Contact forces on a line: energy bounds for AAB, AAC and AABC with masses 4 : 1 : 1

Particles on a continuous line, at zero total momentum, have H = Σpᵢ²/2mᵢ − Σgᵢⱼ δ(xᵢ − xⱼ), with ħ = 1, masses m_A = 4, m_B = 1 and m_C = 1, and couplings g_AA = 0, g_AB = 1, g_AC = 2 and g_BC = 3. Like particles are bosons. Bound the bottom E of the spectrum of AAB, AAC and AABC, and test its stability.

Bounds given as decimals are rounded outwards (lower ones down, upper ones up), and decimal values of ε down. Percentages come from the printed numbers.

Pairs. If the kinetic energy is shared out as Σaᵢⱼpᵢⱼ², with pᵢⱼ conjugate to xᵢ − xⱼ, each attractive pair contributes at least −g²/4a. With μ the reduced mass, the naive a = 1/[2μ(N − 1)], for N particles, drops the pairs' overall motion, and Hall and Post's a = (mᵢ + mⱼ)/(2μΣm) does not. Their optimized version also mixes spectators' momenta into each pᵢⱼ (particles are numbered alphabetically). Percentages are gaps to the best upper bound, relative to its size.
For AAB, the attractive pairs AB get a = 5/16 and E ≥ 2 × (−4/5) = −8/5 (74%), or a = 25/72 and E ≥ 2 × (−18/25) = −36/25 (57%). With p₁₃ = (p₁ − p₃)/2 + (1/1202)p₂, the shares can be a = 0.49944, rounded down, and E ≥ −1.0012 (8.8%).
For AAC, the attractive pairs AC get a = 5/16 and E ≥ 2 × (−16/5) = −32/5 (74%), or a = 25/72 and E ≥ 2 × (−72/25) = −144/25 (57%). With p₁₃ = (p₁ − p₃)/2 + (1/1202)p₂, the shares can be a = 0.4994, rounded down, and E ≥ −4.005 (8.9%).
For AABC, the attractive pairs AB, AC and BC get a = (5/24, 5/24, 1/3) and E ≥ 2 × (−6/5) + 2 × (−24/5) − 27/4 = −75/4 (100%), or a = (5/16, 5/16, 1/5) and E ≥ 2 × (−4/5) + 2 × (−16/5) − 45/4 = −77/4 (106%). With p₁₃ = (p₁ − p₃)/2 + (13/118)p₂ + (6/59)p₄, p₁₄ = (p₁ − p₄)/2 + (1/94)p₂ and p₃₄ = (p₃ − p₄)/2 − (6/59)(p₁ + p₂), the shares can be a = (0.21278, 0.38682, 0.65251), rounded down, and E ≥ −10.969 (17%).

Orderings. Cut space into the orderings of the particles, and split each contact's g into shares y and y′ for the two orderings that meet there. In one ordering, give the particles numbers u that step up by y from left to right. Completing the squares |∂ᵢΨ + 2mᵢuᵢΨ|², with Σmu shifted to 0, absorbs those shares and leaves the energy ε = −2[Σmu² − (Σmu)²/Σm], so E ≥ min ε. One choice is y = g/2. Another is Barta's, 2mᵢuᵢ = −∂ᵢ ln ψ for ψ = exp(−Σκᵢⱼ|xᵢ − xⱼ|) with κ = μg, and then ε is ψ's local energy. Mirror images are counted together.
For AAB, κ = 0 (AA) and 4/5 (AB).
ordering | ε for y = g/2 | 2mu from ψ | its ε
AAB | −4/9 | −4/5, −4/5, 8/5 | −36/25
ABA | −4 | −4/5, 0, 4/5 | −4/25
Halving is limited by ABA, where u = (0, 1/2, 1) and E ≥ −2[17/4 − (9/2)²/9] = −4 (335%). Barta's choice is limited by AAB, and gives E ≥ −36/25 (57%).
For AAC, κ = 0 (AA) and 8/5 (AC).
ordering | ε for y = g/2 | 2mu from ψ | its ε
AAC | −16/9 | −8/5, −8/5, 16/5 | −144/25
ACA | −16 | −8/5, 0, 8/5 | −16/25
Halving is limited by ACA, where u = (0, 1, 2) and E ≥ −2[17 − 9²/9] = −16 (335%). Barta's choice is limited by AAC, and gives E ≥ −144/25 (57%).
For AABC, κ = 0 (AA), 4/5 (AB), 8/5 (AC) and 3/2 (BC).
ordering | ε for y = g/2 | 2mu from ψ | its ε
AABC | −29/4 | −12/5, −12/5, 1/10, 47/10 | −12.490
AACB | −241/20 | −12/5, −12/5, 17/10, 31/10 | −7.690
ABAC | −161/20 | −12/5, −3/2, −4/5, 47/10 | −12.970
ABCA | −769/20 | −12/5, −3/2, 3/2, 12/5 | −3.690
ACAB | −401/20 | −12/5, −3/2, 4/5, 31/10 | −6.730
BAAC | −49/20 | −31/10, −4/5, −4/5, 47/10 | −16.010
Halving is limited by ABCA, where u = (0, 1/2, 2, 3) and E ≥ −2[161/4 − (29/2)²/10] = −769/20 (311%). Barta's choice is limited by BAAC, and gives E ≥ −16.010 (71%).

Best shares. Maximizing min ε, with y + y′ ≥ g at each contact, is a convex problem, whose solution is rounded here. The last column compares its multipliers with the orderings' probabilities in the best one-term trial state, each rounded so that they add up to 1. For AAB:
ordering | y | ε | probability
AAB | 0, 0.75 | −1.0000 | 0.750 / 0.632
ABA | 0.25, 0.25 | −1.0000 | 0.250 / 0.368
So E ≥ −1.0000 (8.7%, 0.05 s).
For AAC:
ordering | y | ε | probability
AAC | 0, 1.5 | −4.000 | 0.750 / 0.623
ACA | 0.5, 0.5 | −4.000 | 0.250 / 0.377
So E ≥ −4.000 (8.7%, 0.01 s).
For AABC:
ordering | y | ε | probability
AABC | 0, 0.36, 1.98 | −9.753 | 0.165 / 0.144
AACB | 0, 1.14, 1.02 | −9.753 | 0.187 / 0.191
ABAC | −0.13, 0.64, 1.86 | −9.685 | 0.156 / 0.144
ABCA | −0.28, 1.5, 0.14 | −9.790 | 0.105 / 0.164
ACAB | 0.09, 0.86, 1.28 | −9.692 | 0.165 / 0.190
BAAC | 1.13, 0, 1.91 | −9.729 | 0.222 / 0.167
So E ≥ −9.790, and with six decimals in y, E ≥ −9.731 (4.0%, 0.03 s).

Upper bounds. The state exp(−Σ c × gap between neighbours) is continuous if each rate c depends only on the two groups that the gap separates, and an ordering then has weight Π1/c, as does its mirror image.
For AAB, ψ has c = 4/5 (A|AB) and 8/5 (B|AA), and the weighted mean of its ε gives E ≤ −4/5. Rates (1.2, 1.4) give −0.9000, and a sum of six such terms gives −0.9199 (0.1 s).
For AAC, ψ has c = 8/5 (A|AC) and 16/5 (C|AA), and the weighted mean of its ε gives E ≤ −16/5. Rates (2.4, 2.9) give −3.599, and a sum of six such terms gives −3.679 (0.2 s).
For AABC, ψ has c = 12/5 (A|ABC), 31/10 (B|AAC), 47/10 (C|AAB), 24/5 (AA|BC) and 39/10 (AB|AC), and the weighted mean of its unrounded ε gives E ≤ −8.558. Rates (3.6, 3.1, 4.1, 4.8, 4.8) give −9.192, and a sum of six such terms gives −9.353 (2.4 s).

Result. The same method bounds the fragments, whose energies are the break-up thresholds. For AAB, −1.0000 ≤ E ≤ −0.9199. The thresholds obey E(AB) ≥ −2/5 and E(AA) ≥ 0, so AAB is stable by at least 0.51. For AAC, −4.000 ≤ E ≤ −3.679. The thresholds obey E(AC) ≥ −8/5 and E(AA) ≥ 0, so AAC is stable by at least 2.0. For AABC, −9.731 ≤ E ≤ −9.353. The thresholds obey E(ABC) ≥ −5.533, E(AAC) ≥ −4.000, E(BC) + E(AA) ≥ −2.250 and E(AC) + E(AB) ≥ −2.000, and the rest are no lower than the last, so AABC is stable by at least 3.8.